Spectral gap of a quantum graph with seven vertices and 13 wires

The wires are AB, AD, AE, BC, BE, BG, CD, CE, CF, EG of length 1; AG, DF, FG of length 2. The Hamiltonian is −d²/dx², with ψ continuous and outgoing slopes that add up to zero at each vertex, so λ₁ = 0. Bound the gap λ₂. Does an extra wire raise it or lower it?

Bounds are rounded outwards (lower ones down, upper ones up). Percentages and ratios come from the printed bounds.

No single cut disconnects the graph, so rearrangement compares it with a ring of the same length 16: λ₂ ≥ π²/64 ≥ 0.154.

From above, take ψ linear on each wire, with A = −5, B = −5, C = 4, D = 7, E = −5, F = 12, G = −6.

wire | ℓ | ∫ψ′² | ∫ψ | ∫ψ²
AB | 1 | 0 | −5 | 25
AD | 1 | 144 | 1 | 13
AE | 1 | 0 | −5 | 25
AG | 2 | 1/2 | −11 | 182/3
BC | 1 | 81 | −1/2 | 7
BE | 1 | 0 | −5 | 25
BG | 1 | 1 | −11/2 | 91/3
CD | 1 | 9 | 11/2 | 31
CE | 1 | 81 | −1/2 | 7
CF | 1 | 64 | 8 | 208/3
DF | 2 | 25/2 | 19 | 554/3
EG | 1 | 1 | −11/2 | 91/3
FG | 2 | 162 | 6 | 72
all | 16 | 556 | 3/2 | 1741/3

With its mean removed, λ₂ ≤ 556/(1741/3 − (3/2)²/16) = 106752/111397 ≤ 0.9584.

On all such functions, ∫ψ′² − 0.93∫ψ² has the diagonal (1.95, 2.76, 2.76, 1.26, 2.76, 0.45, 1.14) and the off-diagonals −1.155 for ℓ = 1 and −0.81 for ℓ = 2. Of its pivots 1.95, 2.08, 2.12, −0.763, 9.00, 0.590, 0.394, one is negative, so these functions' gap exceeds 0.93. The rest of a general ψ vanishes at the vertices, adds its energy without a cross term, and costs at least π²/4. By Cauchy–Schwarz, 1/λ₂ ≤ 1/0.93 + 4/π², so λ₂ ≥ 0.6754. Dividing the wires into equal elements, the same two arguments give:

length | nodes | lower | upper | width/upper | time
1 | 10 | 0.780 | 0.847 | 7.9% | 2 ms
1/2 | 26 | 0.790 | 0.807 | 2.1% | 3 ms
1/4 | 58 | 0.7925 | 0.7966 | 0.51% | 5 ms
1/8 | 122 | 0.79306 | 0.79407 | 0.13% | 10 ms

On a wire of length ℓ, a solution of energy k² is fixed by its end values, which allows an exact count. The number of levels below k² is Σ⌊kℓ/π⌋ plus the number of negative Gaussian pivots of the vertex matrix with diagonal Σ cot kℓ and off-diagonals −1/sin kℓ.

Here every kℓ is below π, so only the pivots count.

k | pivots, A to G | count
0.89064 | 2.21, 2.49, 2.57, −0.656, 11.3, 0.697, 9.2×10⁻⁵ | 1
0.89065 | 2.21, 2.49, 2.57, −0.656, 11.3, 0.697, −0.00038 | 2

The count alone gives 0.793239 ≤ λ₂ ≤ 0.793258, and its lower bound is 5.2 times the first one.

An extra wire adds both a connection and some length. The same count is repeated for four of the 21 pairs of vertices, starting where the trial ψ differs most.

added | ℓ | trial ψ at its vertices | new λ₂ ≥ | new λ₂ ≤ | change of midpoint
FG | 1 | 12, −6 | 0.99905 | 0.99906 | +26%
FG | 3 | 12, −6 | 0.70300 | 0.70301 | −11%
FG | 8 | 12, −6 | 0.18737 | 0.18738 | −76%
BD | 1 | −5, 7 | 0.87781 | 0.87782 | +11%
BD | 3 | −5, 7 | 0.79473 | 0.79474 | +0.19%
BD | 8 | −5, 7 | 0.19077 | 0.19078 | −76%
CF | 1 | 4, 12 | 0.78511 | 0.78512 | −1.0%
CF | 3 | 4, 12 | 0.58372 | 0.58373 | −26%
CF | 8 | 4, 12 | 0.17948 | 0.17949 | −77%
AB | 1 | −5, −5 | 0.76517 | 0.76518 | −3.5%
AB | 3 | −5, −5 | 0.64488 | 0.64489 | −19%
AB | 8 | −5, −5 | 0.18793 | 0.18794 | −76%

Among these, the largest rise is 26%, for FG of length 1, and the largest fall is 77%, for CF of length 8.